Weighted clusters for the spin-1/2 Heisenberg model in a field on the bilayer Shastry–Sutherland lattice, J = (1, 1, 1), h = 2

Spins 1/2 sit on the infinite bilayer Shastry–Sutherland lattice. Its 2D cell has eight sites (A1 to A8), and A2(0,1) is A2 shifted by (0,1) cells. Each cell's 24 bonds form three symmetry classes:
class 1, J₁ = 1: A1–A2, A1–A2(0,1), A1–A3, A1–A3(−1,0), A2–A4, A2–A4(−1,0), A3–A4, A3–A4(0,1), A5–A6, A5–A6(1,0), A5–A8, A5–A8(0,−1), A6–A7, A6–A7(0,−1), A7–A8, A7–A8(−1,0) (in a layer, making separate nets)
class 2, J₂ = 1: A1–A4(−1,1), A2–A3, A5–A7(1,−1), A6–A8 (in a layer, making dimers)
class 3, J₃ = 1: A1–A7, A2–A6, A3–A8, A4–A5 (rungs, making dimers)
H = Σ J Sᵢ·Sⱼ − h Σ Sᶻᵢ counts each bond once, with h = 2 and ħ = 1. Bound the ground-state energy per site, e.

Bounds are rounded outwards (lower ones down, upper ones up). Unless stated otherwise, gaps and percentages come from the printed numbers.

Let c₁, c₂, c₃ be the means of ⟨S·S⟩ over each class and m that of ⟨Sᶻ⟩ over the sites. Then e = 2c₁ + 0.5 c₂ + 0.5 c₃ − 2m. Let each bond take the field (1/3)|J| from each end. One bond splits by its total Sᶻ, with levels −0.75, 0.25, −1/12, 7/12. Term by term, e ≥ −3 × 0.75 = −2.2500.

Any state bounds e from above. These repeat a unit along the given cell vectors, perhaps with commuting or disjoint gates on top, so that interval arithmetic can evaluate them on the infinite lattice.
optimized unit | repeated by | e ≤
eight unentangled spins | (1,0) (0,1) | −0.7 + 10⁻⁶
eight spins with 24 commuting gates exp(−iθSᶻSᶻ), one a bond, in local axes | (1,0) (0,1) | −0.8086
one 16-site cluster | (1,1) (1,−1) | −0.7947
one 16-site cluster joined by four 4-site gates | (1,0) (0,2) | −0.8304

For Anderson's cluster bound, spread one cell's total couplings, 16 for c₁, 4 for c₂, 4 for c₃ and −16 for m, over the matching terms in a cluster, to make an operator W. Averaged over its symmetry copies, ⟨W⟩ = 8e in the ground state, so e ≥ λ/8 for its lowest eigenvalue λ. The weights can be tuned, and other terms added with weights that cancel over equivalent places, since neither changes that average. These are six of 50 clusters tried with tuned weights, each the best trade-off of bound and simplicity in its size range, except V, picked as a weaker contrast:
I, a class-1 bond with four of its nine neighbours: A1, A2, A3, A6, A7, A4
II, A1 with its six neighbours and one further site: A1, A4(−1,1), A7, A2, A3, A4, A2(0,1), A3(−1,0)
III, A1 with its six neighbours and three further sites: A1, A4(−1,1), A7, A5(−1,1), A2(0,1), A3(−1,0), A2, A3, A6(0,1), A8(−1,0)
IV, a class-3 bond with its ten neighbours: A1, A7, A4(−1,1), A5(−1,1), A2(0,1), A3(−1,0), A6(0,1), A8(−1,0), A2, A3, A6, A8
V, a square with eight of its twelve neighbours: A1, A7, A5(−1,1), A4(−1,1), A2, A3, A6, A8, A2(−1,1), A3(−1,1), A6(−1,1), A8(−1,1)
VI, a class-3 bond with its ten neighbours and two further sites: A1, A7, A4(−1,1), A5(−1,1), A2, A3, A6, A8, A4, A5, A2(0,1), A3(−1,0), A6(0,1), A8(−1,0)

The table has certified lower bounds on e, with the number of free weights in brackets. The gap is from a row's best bound to the best trial state's energy, relative to that energy's magnitude, 0.8304.
cluster | sites | bonds by class | equal weights | tuned weights | added pair terms | added three-site terms | gap | seconds
I | 6 | 5+1+2 | −1.0650 | −1.0151 (10) | −1.0029 (26) | −0.9882 (70) | 19% | 0.4
II | 8 | 8+2+1 | −1.1669 | −0.9355 (9) | −0.9275 (21) | −0.9236 (35) | 11% | 1
III | 10 | 10+3+4 | −1.0573 | −0.9212 (14) | −0.9077 (42) | −0.8962 (144) | 7.9% | 8
IV | 12 | 12+4+6 | −1.0247 | −0.9054 (9) | −0.8920 (27) | −0.8844 (81) | 6.5% | 11
V | 12 | 8+6+6 | −1.2397 | −1.0629 (3) | −1.0367 (9) | −1.0311 (13) | 24% | 4
VI | 14 | 16+4+7 | −0.9541 | −0.8977 (12) | −0.8835 (40) | not run | 6.4% | 22
On VI, tuned weights close 46% of the gap from −0.9541 and added pair terms 11%. The 10 sites of III beat the 12 of V by 0.1349.

Number the sites of VI from 1 to 14. Each row's terms share its weight evenly.
for | terms | equal weight | mean in a ground state of that W | tuned weight
c₁ | 1–5, 1–6, 2–7, 2–8 | 4 | −0.337 | 6.69
c₁ | 1–11, 1–12, 2–13, 2–14 | 4 | −0.299 | 6.12
c₁ | 3–11, 3–12, 4–13, 4–14 | 4 | −0.301 | 1.85
c₁ | 5–9, 6–9, 7–10, 8–10 | 4 | −0.339 | 1.34
c₂ | 1–3, 2–4 | 2 | 0.141 | 2.1
c₂ | 5–6, 7–8 | 2 | 0.207 | 1.9
c₃ | 1–2 | 4/7 | −0.239 | 2.66
c₃ | 3–4 | 4/7 | −0.331 | −0.03
c₃ | 5–7, 6–8 | 8/7 | −0.234 | 0.5
c₃ | 9–10 | 4/7 | −0.253 | 0.13
c₃ | 11–13, 12–14 | 8/7 | −0.176 | 0.74
m | 1, 2 | −16/7 | −0.032 | −7.6
m | 3, 4 | −16/7 | 0.124 | −0.81
m | 5, 6, 7, 8 | −32/7 | 0.185 | −3.5
m | 9, 10 | −16/7 | 0.101 | −0.67
m | 11, 12, 13, 14 | −32/7 | 0.218 | −3.42
Equal weights let m be −0.032 on site 1 but 0.218 on the equivalent site 11. Tuning gives these two terms the weights −3.8 and −0.86, and both means become 0.143 in a mixture of the tuned W's lowest states. For total Sᶻ = 0, 1, 2, 3, 4, W's lowest levels are −6.9105, −7.1632, −7.1821, −7.1737, −7.0120, and no other sector goes below the least of them. With these rounded weights, interval Cholesky factorization proves W ≥ −7.1821, so e ≥ −0.8978. The table's −0.8977 comes from a separate certificate, with the weights tuned to seven decimals.

That optimum still tells apart operators that the lattice makes equivalent. Added terms equalize the sets (a), (b) and (c) in turn, each the best of up to four tried, using seven of the 28 further free weights.
set | added terms | mean just before its turn | weight
(a) | SˣSˣ + SʸSʸ on 1–9, 2–10 | 0.146 | −1.06
(a) | SˣSˣ + SʸSʸ on 11–12, 13–14 | 0.201 | 1.06
(b) | Sᶻ₁Sᶻ₇, Sᶻ₁Sᶻ₈, Sᶻ₂Sᶻ₅, Sᶻ₂Sᶻ₆ | 0.044 | −1.27
(b) | Sᶻ₁Sᶻ₁₃, Sᶻ₁Sᶻ₁₄, Sᶻ₂Sᶻ₁₁, Sᶻ₂Sᶻ₁₂ | 0.049 | 1.63
(b) | Sᶻ₃Sᶻ₁₃, Sᶻ₃Sᶻ₁₄, Sᶻ₄Sᶻ₁₁, Sᶻ₄Sᶻ₁₂ | 0.014 | −0.79
(b) | Sᶻ₅Sᶻ₁₀, Sᶻ₆Sᶻ₁₀, Sᶻ₇Sᶻ₉, Sᶻ₈Sᶻ₉ | 0.025 | 0.43
(c) | SˣSˣ + SʸSʸ on 1–7, 1–8, 2–5, 2–6 | 0.146 | −2.05
(c) | SˣSˣ + SʸSʸ on 1–13, 1–14, 2–11, 2–12 | 0.156 | 1.36
(c) | SˣSˣ + SʸSʸ on 3–13, 3–14, 4–11, 4–12 | 0.126 | −0.66
(c) | SˣSˣ + SʸSʸ on 5–10, 6–10, 7–9, 8–9 | 0.153 | 1.35
The 16 earlier weights are now 6.25, 6.92, 1.63, 1.2, 2.05, 1.95, 2.77, −0.08, 0.35, 0.26, 0.7, −7.9, −0.68, −3.12, −0.77, −3.53. With this rounding, W ≥ −7.1157, so e ≥ −0.8895, a gain of 0.0083. With unrounded weights, the three steps bring 37%, 29% and 34% of the gain. The table's −0.8835 comes from a separate certificate, with all 40 free weights tuned to seven decimals.

The best lower bound is the table's entry for VI with added pair terms, whose certificate isn't printed. So −0.8835 ≤ e ≤ −0.8304, which is 0.1304 to 0.1835 below the unentangled state's −0.7. Diagonalizing 16 sites with periods (1,1) (1,−1) gives an uncertified −0.8432.
uncertified mean | optimum of cluster VI | best trial state | difference × coefficient in e
c₁ | −0.2634 | −0.2428 | 0.0412
c₂ | 0.1270 | 0.1981 | 0.0356
c₃ | −0.2535 | −0.2680 | −0.0073
m | 0.1466 | 0.1550 | −0.0168
The last column adds up to 0.0527, which differs from cluster VI's gap of 0.0531 owing to rounding.

Retuning cluster IV, without added terms, at other values of h gives these bounds, beside its uncertified means:
h | e ≥ | c₁ | c₂ | c₃ | m
0.5 | −0.7698 | −0.32 | 0.11 | −0.36 | 0.03
1 | −0.7953 | −0.31 | 0.11 | −0.32 | 0.07
1.5 | −0.8419 | −0.29 | 0.09 | −0.29 | 0.11
2.5 | −0.9885 | −0.24 | 0.11 | −0.21 | 0.19
3 | −1.0979 | −0.18 | 0.11 | −0.14 | 0.24
4 | −1.3735 | −0.07 | 0.18 | −0.05 | 0.32
Used as a trial state at another h, the original ground state has energy e + (−m)(h − 2), which can't be below that row's bound. Since e ≤ −0.8304, h = 3 gives m ≤ (−1.0979 + 0.8304)/(−1) ≤ 0.268 and h = 0.5 gives m ≥ (−0.7698 + 0.8304)/1.5 ≥ 0.040.